Choosing N-representability conditions beyond P, Q and G: 8 electrons in 8 orbitals of the triplet [CH2]C=C=C=N[O] with its C2–C3 bond stretched to 1.85 Å

The triplet C₄H₃NO (SMILES [CH2]C=C=C=N[O], with its heavy atoms numbered from the left), with its C2–C3 bond stretched from 1.37 to 1.85 Å. It lies in the xy plane. Bond lengths in Å: C1–C2 1.35; N–O 1.21; C2–H9 1.09. We keep 8 electrons in 8 localized ROHF/6-31G orbitals of the triplet, and freeze the other 34. Filled in the mean field: 1 = σ(C2–H9), 2 = σ(C2–C3), 3 = πz(C1–C2). Half filled: 4 = p(C3) + sp(N) + p(O), 5 = pz(C3) − pz(N) + pz(O). Empty: 6 = σ*(C2–C3), 7 = πz*(C1–C2), 8 = σ*(C2–H9).

H = Σ h_pq E_pq + ½ Σ (pq|rs)(E_pq E_rs − δ_qr E_ps), where E_pq = a_p†a_q + b_p†b_q, and a and b annihilate up and down electrons. Our bounds are for this finite model, defined by these rounded integrals, with h_pq = h_qp, (pq|rs) = (qp|rs) = (rs|pq) and all others zero. Repulsion integrals under 10 were replaced by their mean field. All energies are in millihartree.
h11 = −3137, h22 = −2978, h33 = −2500, h44 = −1681, h55 = −1732, h66 = −2616, h77 = −2252, h88 = −2195, h12 = −107, h14 = 13, h16 = −62, h18 = −306, h24 = −21, h26 = −216, h28 = −34, h35 = −34, h37 = 414, h46 = −4, h48 = −25, h57 = 9, h68 = −51
(11|11) = 697, (11|22) = 351, (11|33) = 379, (11|44) = 127, (11|55) = 138, (11|66) = 429, (11|77) = 395, (11|88) = 645, (22|22) = 587, (22|33) = 325, (22|44) = 198, (22|55) = 224, (22|66) = 562, (22|77) = 331, (22|88) = 344, (33|33) = 445, (33|44) = 124, (33|55) = 137, (33|66) = 381, (33|77) = 458, (33|88) = 368, (44|44) = 463, (44|55) = 406, (44|66) = 184, (44|77) = 124, (44|88) = 125, (55|55) = 422, (55|66) = 207, (55|77) = 138, (55|88) = 136, (66|66) = 611, (66|77) = 397, (66|88) = 422, (77|77) = 495, (77|88) = 384, (88|88) = 649
(12|12) = 14, (13|13) = 22, (16|16) = 27, (17|17) = 28, (18|18) = 158, (23|23) = 13, (25|25) = 12, (26|26) = 153, (27|27) = 12, (28|28) = 14, (36|36) = 14, (37|37) = 140, (38|38) = 13, (45|45) = 17, (67|67) = 19, (68|68) = 24, (78|78) = 18
(11|14) = −16, (11|18) = 16, (11|24) = 11, (11|26) = 103, (11|28) = 33, (11|37) = −120, (11|48) = 10, (22|12) = 24, (22|16) = 31, (22|18) = 72, (22|26) = −39, (22|28) = −12, (22|35) = 11, (22|37) = −85, (22|68) = 12, (33|18) = 75, (33|26) = 80, (33|35) = −21, (33|37) = −12, (33|57) = −20, (33|68) = −20, (44|26) = −38, (44|35) = 16, (44|37) = −13, (44|57) = 21, (55|18) = 11, (55|26) = −45, (55|35) = 17, (55|37) = −14, (55|57) = 22, (66|12) = 22, (66|16) = 24, (66|18) = 107, (66|26) = 32, (66|37) = −110, (77|18) = 85, (77|26) = 89, (77|35) = −23, (77|57) = −23, (77|68) = −18, (88|14) = −15, (88|18) = −14, (88|26) = 102, (88|28) = 30, (88|37) = −112, (88|48) = 11
(12|16) = 18, (12|18) = 19, (12|37) = −11, (12|68) = 12, (13|17) = −25, (13|38) = 15, (13|78) = −18, (16|18) = 10, (16|28) = 10, (16|37) = −10, (16|68) = 20, (17|27) = 10, (17|38) = −17, (17|67) = 11, (17|78) = 20, (18|26) = 41, (18|28) = −12, (18|37) = −41, (23|27) = −11, (23|36) = 11, (23|67) = −14, (26|35) = −11, (26|37) = −39, (26|57) = −10, (26|68) = −13, (27|36) = −12, (27|67) = 14, (28|68) = 14, (35|37) = −11, (36|67) = −15, (37|57) = −13, (38|78) = −15

How cheaply can we bound the energy E of the lowest triplet to within 0.4? The variational 2-RDM (two-electron reduced density matrix) lower bound, or bootstrap, is a semidefinite program. Its unknowns are the one- and two-body moments (expectation values), and it minimizes ⟨H⟩ under conditions that the true state meets. The moments that it finds, the minimizer, need not be those of any state. They can be taken real, and averaged over spin rotations and the changes of orbitals' signs that leave H unchanged. For an open shell, averaging over rotations makes the program smaller but the bound weaker. We start with the sum rules ⟨N⟩ = 8, ⟨E_pq N⟩ = 8⟨E_pq⟩ and ⟨S²⟩ = 2, and with ⟨O†O⟩ ≥ 0 for every O that removes two electrons (the P condition), adds two (Q) or moves one (G). At each step we try further conditions, going on to larger ones, up to a limit, if none gains much. We shortlist them by their results, and from that list keep the cheapest that meets the target, or else the cheapest that gains at least half as much as the best.

For orbital 1, say, α1 = a1†a1, β1 = b1†b1, α1′ = 1 − α1, n1 = E11, m1 = 2 − n1, q1 = n1 − 1, S1 is its spin, and z1, s1 and d1 project on zero, single and double occupation. A configuration lists the number of electrons in each orbital. The upper bound comes from a trial state, here the lowest triplet eigenvector, at −12593.346. Its main configurations, with their weights rounded down, are 22211000 92.5%, 22011020 4.0%, 20211200 1.4%, 02211002 0.71%, 21111110 0.30%, 12111011 0.23%. Numbers are computed in floating point unless they are called proved. Proved bounds are rounded outwards. Unproved energies and gains can be off by 1 in their last digit, as we round them so that they add up. Working uses the printed numbers, an expectation value given without working uses the unrounded moments, and a 0 may be a small number rounded.

Step 1. P, Q and G give −12601.814, which leaves a gap of 8.468. We show a few of the moments, rounded, in units of 10⁻⁴. We mostly pick ones that differ a lot from the trial state's, or that a test below depends on.
moment | meaning | trial state | minimizer
S2·S5 | spin correlation of σ(C2–C3) and orbital 5 | 1 | 87
S3·S4 | spin correlation of πz(C1–C2) and orbital 4 | 2 | 210
S3·S5 | spin correlation of πz(C1–C2) and orbital 5 | 0 | −297
S4·S6 | spin correlation of orbital 4 and σ*(C2–C3) | 0 | 85
S5·S7 | spin correlation of orbital 5 and πz*(C1–C2) | −1 | −257
E62² | a pair from σ(C2–C3) to σ*(C2–C3) | −2462 | −2668
E81² | a pair from σ(C2–H9) to σ*(C2–H9) | −1747 | −1965
Against the trial state, the minimizer changes the terms of H that move no electrons by +11.11. Among the others, it saves most on moving a pair from σ(C2–H9) to σ*(C2–H9) (−3.44), then a pair from σ(C2–C3) to σ*(C2–C3) (−3.16), then two electrons from σ(C2–C3) and πz(C1–C2) to σ*(C2–C3) and πz*(C1–C2) (−1.44).

Erdahl's T1 condition is ⟨O†O + OO†⟩ ≥ 0 for any sum O of products of three annihilators. The three-body terms cancel. T2 is like T1, but for products of a creator followed by two annihilators. The negative eigenvalues of the whole T1 matrix, over spin orbitals, add up to −4725 in those units, with most weight on products of the orbitals 357 (15%), 347 (9%), 246 (5%) and 256 (4%). Those of T2 add up to −18677, led by 3†35 (4%), 5†37 (4%), 7†57 (3%) and 3†34 (3%).

To find the numbered tests, we scan thousands of simple inequalities at the minimizer, and pick a few that it breaks, favouring short ones with a large estimated gain.

(1) W = S3·S5 − S3·S4 vanishes unless πz(C1–C2) has an unpaired electron. If only orbital 5 has one too, W ≥ −¾, and if only 4 has, W ≥ −¼. If both have, W is 0 in the quartet and ±½√3 in the doublets. So, rounding down, W ≥ −⅞ s3.
⟨⅞ s3 + S3·S5 − S3·S4⟩ = ⅞(76) + (−297) − 210 = −440.5, which is impossible. The trial state gives 55.

(2) An odd number of electrons in orbital 5 leaves a net spin. With Y = q5 and T = 2 S3 + S5 + 2 S7, Y + 2Tz is odd, so its square is at least 1, and averaging over rotations gives 3Y² + 4T² ≥ 3.
⟨Y²⟩ = ⟨1 − s5⟩ = 10000 − 9970 = 30
⟨T²⟩ = ⟨3 s3 + ¾ s5 + 3 s7 + 4 S3·S5 + 8 S3·S7 + 4 S5·S7⟩ = 3(76) + ¾(9970) + 3(41) + 4(−297) + 8(−7) + 4(−257) = 5556.5
⟨3Y² + 4T² − 3⟩ = 3(30) + 4(5556.5) − 30000 = −7684, which is impossible. The trial state gives 1265.

Braces limit O to some orbitals. Three sets in braces give the orbitals for each of O's three factors. Doublet or quartet limits O to that spin. We can ask that a few orbitals have a positive reduced density matrix, with only the electron numbers and spins that the other orbitals can complete. Its higher moments are new unknowns, shared with any other condition on those orbitals. The Brillouin conditions are ⟨[H, E_pq]⟩ = 0, which holds in any eigenstate.
A condition's cost is its number of Lagrange multipliers: one for an equation or inequality, and r(r + 1)/2 for each spin block with r rows, which makes 6304 for P, Q and G. Its least eigenvalue is that of its matrix at the current minimizer, in the moments' units, with a row for each distinct product of operators. Its gain is the rise in the bound when we add it and solve again. A density matrix has a row for each allowed state. Higher moments are chosen to make the least eigenvalue as large as possible, even where kept conditions share them.
To search for good orbitals for a type of condition, we estimate the gains of many choices, solve with up to three of the most promising, and list the best. Other candidates may just take the orbitals of a numbered test. In all we solve with 13 conditions, and list 8.
condition | cost | least eigenvalue | gain
(1) alone | 1 | – | 0.130
Brillouin conditions | 28 | – | 0.000
density matrix of {3,4,5} | 105 | −32 | 0.183
density matrix of {3,5,7} | 105 | −11 | 0.574
quartet T2 on {1,2,6,8} | 300 | −28 | 0.919
T1 on {3,7}{2,6,7}{3,5,6,7,8} | 846 | −175 | 1.799
T2 on {1,3,5,6,7}†{2,3}{6,7} | 1030 | −169 | 1.628
quartet T2 on {2,3,5,6,7}†{1,3,6,7}{2,3,6,7} | 1275 | −170 | 1.948
Nothing comes from the Brillouin conditions, since P, Q and G are the same in any orbitals, so that no rotation of the minimizer can lower its energy. We keep T1 on {3,7}{2,6,7}{3,5,6,7,8}, and the gap falls to 6.669.

Step 2.
moment | meaning | trial state | minimizer
z1 | σ(C2–H9) empty | 82 | 117
m1n6 | holes in σ(C2–H9) times electrons in σ*(C2–C3) | 33 | 132
S2·S5 | spin correlation of σ(C2–C3) and orbital 5 | 1 | 61
S3·S4 | spin correlation of πz(C1–C2) and orbital 4 | 2 | 190
E81² | a pair from σ(C2–H9) to σ*(C2–H9) | −1747 | −1928

The negative eigenvalues of T1 add up to −3311, led by 347 (11%), 178 (6%), 246 (5%) and 137 (4%). Those of T2 add up to −13819, led by 3†34 (4%), 4†37 (3%), 7†37 (2%) and 1†17 (2%).

(3) An odd number of electrons in σ(C2–H9), σ*(C2–C3) and σ*(C2–H9) leaves a net spin. With Y = m1 − n6 − n8 + 1 and T = S1 − S6 + S8, Y + 2Tz is odd, so 3Y² + 4T² ≥ 3.
⟨Y²⟩ = ⟨1 + 3 m1 − n6 − n8 + 2 z1 + 2 d6 + 2 d8 − 2 m1n6 − 2 m1n8 + 2 n6n8⟩ = 10000 + 3(248) − 427 − 233 + 2(117) + 2(189) + 2(106) − 2(132) − 2(447) + 2(65) = 9880
⟨T²⟩ = ⟨¾ s1 + ¾ s6 + ¾ s8 − 2 S1·S6 + 2 S1·S8 − 2 S6·S8⟩ = ¾(15) + ¾(48) + ¾(21) − 2(2) + 2(−7) − 2(1) = 43
⟨3Y² + 4T² − 3⟩ = 3(9880) + 4(43) − 30000 = −188, which is impossible. The trial state gives 269.

(4) The spin of orbital 5 can couple to σ(C2–C3) only while that holds one electron, and S2·S5 is −¾ in a singlet and ¼ in a triplet. So S2·S5 ≤ ¼ s2.
⟨¼ s2 − S2·S5⟩ = ¼(59) − 61 ≈ −46, which is impossible. The trial state gives 12.5. Mixing in 46/58.5 ≈ 79% of the trial state would repair it, so alone it can close at most that much of the gap.

(5) This tests the amplitude for moving two electrons from σ(C2–H9) and πz*(C1–C2) to πz(C1–C2) and σ*(C2–H9) with the T2 operators u = b1†a1a8 and v = b3†a1a7, writing (u,v) for ⟨u†v + vu†⟩.
(u,u) = ⟨α1β1′α8 + α1′β1α8′⟩ = ⟨½ m1 − z1 + ⅔ S1·S8⟩ = ½(248) − 117 + ⅔(−7) ≈ 2.3
(v,v) = ⟨α1β3′α7 + α1′β3α7′⟩ = ⟨½ m1 − ¼ m1m3 − ¼ m1n7 + ¼ m3n7 + ⅓ S1·S3 + ⅓ S1·S7 + ⅓ S3·S7⟩ = ½(248) − ¼(140) − ¼(202) + ¼(1927) + ⅓(−13) + ⅓(5) + ⅓(−8) ≈ 515
(u,v) = ⟨−a8†b3†b1a7⟩ = ⟨−⅓ E31E87 − ⅙ E81E37⟩ = −⅓(413) − ⅙(−220) = −101
For O = 6u + v, (O,O) = 36(2.3) + 515 + 12(−101) ≈ −614, which is impossible. The trial state gives 219.

Occupation probabilities are only the diagonal of a density matrix: each pattern of up and down electrons on the orbitals gets a nonnegative probability.
We solve with 17 conditions, and list 11.
condition | cost | least eigenvalue | gain
(4) alone | 1 | – | 0.053
(5) with any coefficients | 3 | −16 | 0.291
occupation probabilities of {1,2,8} | 36 | −0.35 | 0.019
T2 on {1,3}†{1}{7,8} | 46 | −16 | 0.291
density matrix of {1,6,8} | 105 | −0.87 | 0.195
(3) for every choice of orbitals | 168 | – | 0.081
quartet T2 on {1,2,3,5,7,8}†{1,7,8}{3,7,8} | 666 | −33 | 1.228
T2 on {1,6,8}†{3,7}{1,6,8} | 837 | −48 | 1.194
density matrix of {1,2,6,8} | 943 | −0.91 | 1.689
quartet T2 on {1,2,3,7,8} | 1275 | −33 | 1.400
T1 on {1,2,3}{1,6,8}{2,6,7,8} | 1396 | −39 | 2.032
We keep quartet T2 on {1,2,3,5,7,8}†{1,7,8}{3,7,8}, and the gap falls to 5.441.

Step 3.
moment | meaning | trial state | minimizer
m2n6 | holes in σ(C2–C3) times electrons in σ*(C2–C3) | 675 | 774
n6n7 | electrons in σ*(C2–C3) times electrons in πz*(C1–C2) | 67 | 157
S2·S4 | spin correlation of σ(C2–C3) and orbital 4 | 0 | −138
S3·S4 | spin correlation of πz(C1–C2) and orbital 4 | 2 | 214
E62² | a pair from σ(C2–C3) to σ*(C2–C3) | −2462 | −2594

The negative eigenvalues of T1 add up to −3107, led by 347 (13%), 246 (10%), 256 (5%) and 178 (4%). Those of T2 add up to −12496, led by 3†34 (4%), 4†37 (3%), 4†26 (3%) and 2†24 (2%).

(6) This tests a diagonal element of T2 on σ(C2–C3), σ*(C2–C3) and πz*(C1–C2), with u = b7†a2a6.
(u,u) = ⟨α2α6β7′ + α2′α6′β7⟩ = ⟨½ n6 − ¼ m2n6 + ¼ m2n7 − ¼ n6n7 + ⅓ S2·S6 + ⅓ S2·S7 + ⅓ S6·S7⟩ = ½(427) − ¼(774) + ¼(135) − ¼(157) + ⅓(−23) + ⅓(1) + ⅓(−31) ≈ −3.2, which is impossible. The trial state gives 5.7. So alone it can close at most 3.2/8.9 ≈ 36% of the gap.

We solve with 12 conditions, and list 7.
condition | cost | least eigenvalue | gain
(6) alone | 1 | – | 0.023
density matrix of {1,2,6} | 105 | −1.4 | 0.292
(6) for every choice of orbitals | 168 | – | 0.040
quartet T2 on {1,3,6,7}†{1,6,7}{2,6,7} | 300 | −25 | 0.497
T2 on {1,2,7}†{2,6}{1,2,5,7} | 1266 | −63 | 0.393
quartet T2 on {1,2,3,6,7} | 1275 | −29 | 0.712
T1 on {1,2,3}{1,6,8}{2,6,7,8} | 1396 | −31 | 1.286
We keep quartet T2 on {1,2,3,6,7}, and the gap falls to 4.729.

Step 4.
moment | meaning | trial state | minimizer
z2 | σ(C2–C3) empty | 157 | 172
S2·S4 | spin correlation of σ(C2–C3) and orbital 4 | 0 | −204
S3·S4 | spin correlation of πz(C1–C2) and orbital 4 | 2 | 194
S4·S6 | spin correlation of orbital 4 and σ*(C2–C3) | 0 | −87
E62² | a pair from σ(C2–C3) to σ*(C2–C3) | −2462 | −2571
Against the trial state, the minimizer changes the terms of H that move no electrons by +6.55. Among the others, it saves most on moving a pair from σ(C2–C3) to σ*(C2–C3) (−1.67), then two electrons from σ(C2–H9) and πz(C1–C2) to πz*(C1–C2) and σ*(C2–H9) (−1.16), then two electrons from σ(C2–C3) and πz(C1–C2) to σ*(C2–C3) and πz*(C1–C2) (−0.98).

The negative eigenvalues of T1 add up to −2864, led by 347 (14%), 246 (13%), 256 (5%) and 178 (3%). Those of T2 add up to −11159, led by 3†34 (4%), 2†24 (4%), 4†37 (4%) and 4†26 (4%).

(7) The spin of σ(C2–C3) can't pair fully with πz(C1–C2) and orbital 4 at once. They have spin j ≤ 1, and its product with a spin ½ is at least −(j + 1)/2. So S2·(S3 + S4) ≥ −s2.
⟨s2 + S2·S3 + S2·S4⟩ = 70 + (−27) + (−204) = −161, which is impossible. The trial state gives 31.

(8) This tests a diagonal element of T1 on σ(C2–C3), orbital 4 and σ*(C2–C3), with u = a2a4a6.
(u,u) = ⟨α2α4α6 + α2′α4′α6′⟩ = ⟨¼ m2 + ¼ n6 − ¼ m2q4 − ¼ m2n6 + ¼ q4n6 + ⅓ S2·S4 + ⅓ S2·S6 + ⅓ S4·S6⟩ = ¼(414) + ¼(433) − ¼(31) − ¼(765) + ¼(27) + ⅓(−204) + ⅓(−21) + ⅓(−87) = −84.5, which is impossible. The trial state gives 10.4.

Three-positivity is ⟨O†O⟩ ≥ 0 for every O with terms of degree one and three, with the three-body moments as new unknowns.
We solve with 18 conditions, and list 11.
condition | cost | least eigenvalue | gain
Brillouin conditions | 28 | – | 0.037
(8) for every choice of orbitals | 56 | – | 0.009
density matrix of {2,3,4} | 105 | −22 | 0.017
quartet T2 on {1,2,6,8} | 300 | −9.5 | 0.076
density matrix of {1,2,6,8} | 943 | −0.56 | 0.913
three-positivity on {2,3,5} | 1094 | −37 | 0.098
quartet T2 on {1,2,3,4,5,6,7,8}†{1,6,8}{2,6,8} | 1176 | −89 | 0.128
T1 on {1,6}{1,2,8}{1,2,3,5,6,7} | 1415 | −59 | 0.487
T1 on {1,2,3,6,7,8} | 2695 | −27 | 1.328
quartet T2 on {1,2,3,6,8}†{1,2,4,6,8}{2,3,4,6,8} | 2850 | −117 | 0.233
T1 on {2,7,8}{1,3,6,7}{1,3,5,6,8} | 3546 | −62 | 1.213
We keep the density matrix of {1,2,6,8}, and the gap falls to 3.816.

Step 5.
moment | meaning | trial state | minimizer
S2·S4 | spin correlation of σ(C2–C3) and orbital 4 | 0 | −152
S2·S5 | spin correlation of σ(C2–C3) and orbital 5 | 1 | 63
S3·S4 | spin correlation of πz(C1–C2) and orbital 4 | 2 | 164
S4·S7 | spin correlation of orbital 4 and πz*(C1–C2) | 2 | 129
E62² | a pair from σ(C2–C3) to σ*(C2–C3) | −2462 | −2551

The negative eigenvalues of T1 add up to −2745, led by 347 (16%), 246 (10%), 148 (6%) and 256 (5%). Those of T2 add up to −10589, led by 4†37 (4%), 3†34 (4%), 7†47 (4%) and 2†24 (3%).

(9) W = S2·S4 − 3 S2·S5 vanishes unless σ(C2–C3) has an unpaired electron. If only orbital 4 has one too, W ≥ −¾, and if only 5 has, W ≥ −¾. If both have, W is −½ in the quartet and ½ ± ½√13 in the doublets. So, rounding down, W ≥ −(11/8) s2.
⟨(11/8) s2 + S2·S4 − 3 S2·S5⟩ = (11/8)(68) + (−152) − 3(63) = −247.5, which is impossible. The trial state gives 71. So alone it can close at most 247.5/318.5 ≈ 78% of the gap.

(10) This tests a diagonal element of T1 on πz(C1–C2), orbital 4 and πz*(C1–C2), with u = a3b4a7.
(u,u) = ⟨α3β4α7 + α3′β4′α7′⟩ = ⟨¼ m3 + ¼ n7 − ¼ m3q4 − ¼ m3n7 + ¼ q4n7 − ⅓ S3·S4 + ⅓ S3·S7 − ⅓ S4·S7⟩ = ¼(977) + ¼(977) − ¼(51) − ¼(1859) + ¼(53) − ⅓(164) + ⅓(−7) − ⅓(129) ≈ −76, which is impossible. The trial state gives 16. So alone it can close at most 76/92 ≈ 83% of the gap.

We solve with 16 conditions, and list 11.
condition | cost | least eigenvalue | gain
(10) alone | 1 | – | 0.007
(9) alone | 1 | – | 0.018
Brillouin conditions | 28 | – | 0.053
quartet T2 on {1,2,3,4,8}†{1,7,8}{4,7,8} | 465 | −40 | 0.054
quartet T2 on {2,3,5,6,7} | 1275 | −23 | 0.114
density matrices of {1,3,7,8} and {2,3,5,7} | 1886 | −1.9 | 0.827
T1 on {1,2,3,6,7,8} | 2695 | −16 | 0.685
T1 on {1,2,3}{4,6,7}{3,4,5,7,8} | 3411 | −187 | 0.389
T1 on {1,2,3,5,6,7,8} | 6958 | −72 | 1.425
quartet T2 on {1,2,3,4,5,6,7,8}†{1,5,6,7,8}{3,5,6,7,8} | 7260 | −53 | 0.663
T1 on {2,5,7,8}{3,4,6,7}{1,2,3,6,7,8} | 8316 | −212 | 0.916
We keep the density matrices of {1,3,7,8} and {2,3,5,7}, and the gap falls to 2.989.

Step 6.
moment | meaning | trial state | minimizer
q4 | excess electrons in orbital 4 | −1 | 8
q4n8 | excess electrons in orbital 4 times electrons in σ*(C2–H9) | 0 | −48
S3·S4 | spin correlation of πz(C1–C2) and orbital 4 | 2 | 169
S4·S7 | spin correlation of orbital 4 and πz*(C1–C2) | 2 | 121
E61E82 | electrons from σ(C2–H9) to σ*(C2–C3) and from σ(C2–C3) to σ*(C2–H9) | 14 | −113

The negative eigenvalues of T1 add up to −2458, led by 347 (17%), 148 (7%), 256 (6%) and 246 (6%). Those of T2 add up to −9112, led by 4†37 (5%), 3†34 (5%), 7†47 (4%) and 4†18 (2%).

(11) This tests a diagonal element of T1 on orbital 4 and σ*(C2–H9), with u = a4b4a8.
(u,u) = ⟨α4β4α8 + α4′β4′α8′⟩ = ⟨½ − ½ q4 − ½ s4 + ½ q4n8⟩ = 5000 − ½(8) − ½(9980) + ½(−48) = −18, which is impossible. The trial state gives 0.9.

We solve with 9 conditions, and list 8.
condition | cost | least eigenvalue | gain
T1 on {4}{4}{8} | 1 | −18 | 0.009
(11) alone | 1 | – | 0.009
quartet T2 on {1,2,6,7,8} | 1275 | −3.9 | 0.079
T1 on {1,2,3,5,6,7,8} | 6958 | −30 | 0.801
quartet T2 on {1,2,3,4,5,6,7,8}†{1,4,6,7,8}{2,4,6,7,8} | 7260 | −52 | 0.300
T1 on {1,3,4,6}{3,5,6,8}{1,2,3,4,5,6,7} | 8102 | −198 | 0.499
all of T1 | 15792 | −204 | 1.209
T2 on {1,3,4,5,6,7}†{4,5,7,8}{1,3,4,5,8} | 20961 | −252 | 0.187
We keep T1 on {1,2,3,5,6,7,8}, and the gap falls to 2.188.

Step 7.
moment | meaning | trial state | minimizer
S1·S4 | spin correlation of σ(C2–H9) and orbital 4 | 0 | −49
S3·S4 | spin correlation of πz(C1–C2) and orbital 4 | 2 | 167
S4·S7 | spin correlation of orbital 4 and πz*(C1–C2) | 2 | 143
S4·S8 | spin correlation of orbital 4 and σ*(C2–H9) | 0 | −63
E62² | a pair from σ(C2–C3) to σ*(C2–C3) | −2462 | −2512
Against the trial state, the minimizer changes the terms of H that move no electrons by +4.01. Among the others, it saves most on moving a pair from σ(C2–C3) to σ*(C2–C3) (−0.77), then two electrons from σ(C2–H9) and πz(C1–C2) to πz*(C1–C2) and σ*(C2–H9) (−0.71), then a pair from σ(C2–H9) to σ*(C2–H9) (−0.48).

The negative eigenvalues of T1 add up to −1934, led by 347 (23%), 246 (11%), 148 (10%) and 445 (4%). Those of T2 add up to −7805, led by 4†37 (6%), 3†34 (6%), 7†47 (5%) and 4†26 (3%).

(12) An odd number of electrons in σ(C2–H9), orbital 4 and σ*(C2–H9) leaves a net spin. With Y = m1 − q4 − n8 and T = S1 + S4 + S8, Y + 2Tz is odd, so 3Y² + 4T² ≥ 3.
⟨Y²⟩ = ⟨1 + m1 + n8 + 2 z1 − s4 + 2 d8 − 2 m1q4 − 2 m1n8 + 2 q4n8⟩ = 10000 + 224 + 211 + 2(90) − 9977 + 2(84) − 2(−24) − 2(375) + 2(−37) = 30
⟨T²⟩ = ⟨¾ s1 + ¾ s4 + ¾ s8 + 2 S1·S4 + 2 S1·S8 + 2 S4·S8⟩ = ¾(45) + ¾(9977) + ¾(43) + 2(−49) + 2(−10) + 2(−63) ≈ 7305
⟨3Y² + 4T² − 3⟩ = 3(30) + 4(7305) − 30000 = −690, which is impossible. The trial state gives 238.

condition | cost | least eigenvalue | gain
(12) for every choice of orbitals | 56 | – | 0.013
density matrix of {1,4,8} | 105 | −2.1 | 0.079
density matrices of {1,4,8}, {3,4,5}, {3,4,7} and {3,4,8} | 420 | −19 | 0.132
quartet T2 on {1,2,3,5,6,7,8} | 10878 | −7.7 | 0.227
T2 on {1,3,4,5,7}†{4,5,6,7}{3,4,5,7,8} | 14575 | −258 | 0.093
all of T1 | 15792 | −227 | 0.408
quartet T2 | 25200 | −75 | 0.510
T2 on {1,2,3,4,5,6,8}†{1,3,4,5,6}{3,4,5,7,8} | 50239 | −255 | 0.231
We keep all of T1, and the gap falls to 1.780.

Step 8.
moment | meaning | trial state | minimizer
S3·S4 | spin correlation of πz(C1–C2) and orbital 4 | 2 | 8
S3·S5 | spin correlation of πz(C1–C2) and orbital 5 | 0 | −13
S4·S7 | spin correlation of orbital 4 and πz*(C1–C2) | 2 | 10
S5·S7 | spin correlation of orbital 5 and πz*(C1–C2) | −1 | −13
E62² | a pair from σ(C2–C3) to σ*(C2–C3) | −2462 | −2509

The negative eigenvalues of T2 add up to −595, led by 7†37 (10%), 3†37 (5%), 6†26 (4%) and 8†18 (3%).

(13) While orbital 4 holds one electron, the other orbitals have spin ½ or 3/2, to make 1 in all. Then S4·S = ½(S² + S4² − (S − S4)²) is 1 or −½. So S4·S ≤ s4.
⟨S4·S⟩ = ⟨¾ s4 + S1·S4 + S2·S4 + S3·S4 + S4·S5 + S4·S6 + S4·S7 + S4·S8⟩ = ¾(9985) + 1 + 4 + 8 + 2488 + 5 + 10 + 1 ≈ 10006
⟨s4 − S4·S⟩ = 9985 − 10006 = −21, which is impossible. The trial state gives 0.

condition | cost | least eigenvalue | gain
(13) alone | 1 | – | 0.039
(13) for every choice of orbitals | 8 | – | 0.064
quartet T2 on {1,2,3,6,7,8}†{1,3,4,5,6,7,8}{2,3,4,5,6,7,8} | 14196 | −6.2 | 0.196
quartet T2 | 25200 | −8.8 | 0.257
T2 on {1,2,3,6,7,8}†{2,3,5,6,7,8}{1,2,3,5,6,7,8} | 49617 | −14 | 0.552
We keep T2 on {1,2,3,6,7,8}†{2,3,5,6,7,8}{1,2,3,5,6,7,8}, and the gap falls to 1.228.

We stop here, at our limit of eight steps.

T2′ extends T2 by letting each of its two squares add its own single annihilators, on any of the same orbitals, to O.
These eight additions cost 77983, and fall short of the target. Leaving out each addition in turn would lose 0.000, 0.000, 0.000, 0.024, 0.008, 0.000, 0.347 and 0.552. For comparison, P, Q and G would leave 2.301 with all of T1 at a cost of 15792, or 0.255 with all of T2′ at a cost of 164856.

For the member of the multiplet with Sz = S, which S₊ annihilates, instead of the average over rotations, P, Q and G alone would cost 18200 and leave an energy gap of 6.676.

For the conditions that we kept, the Lagrange multipliers write H as a constant plus terms with nonnegative expectation values (a sum-of-squares certificate, too long to print). Rounding them and the trial state, checking in exact arithmetic and rounding the result outwards proves −12594.575 ≤ E ≤ −12593.345.
Evaluating the certificate in the trial state shows where the remaining gap is, rounded so as to add up: 0.047 in P, 0.099 in Q, 0.419 in G, 0.017 in the density matrix of {1,2,6,8}, 0.025 in the density matrices of {1,3,7,8} and {2,3,5,7}, 0.202 in all of T1 and 0.419 in T2 on {1,2,3,6,7,8}†{2,3,5,6,7,8}{1,2,3,5,6,7,8}. The other conditions have under 0.001 each.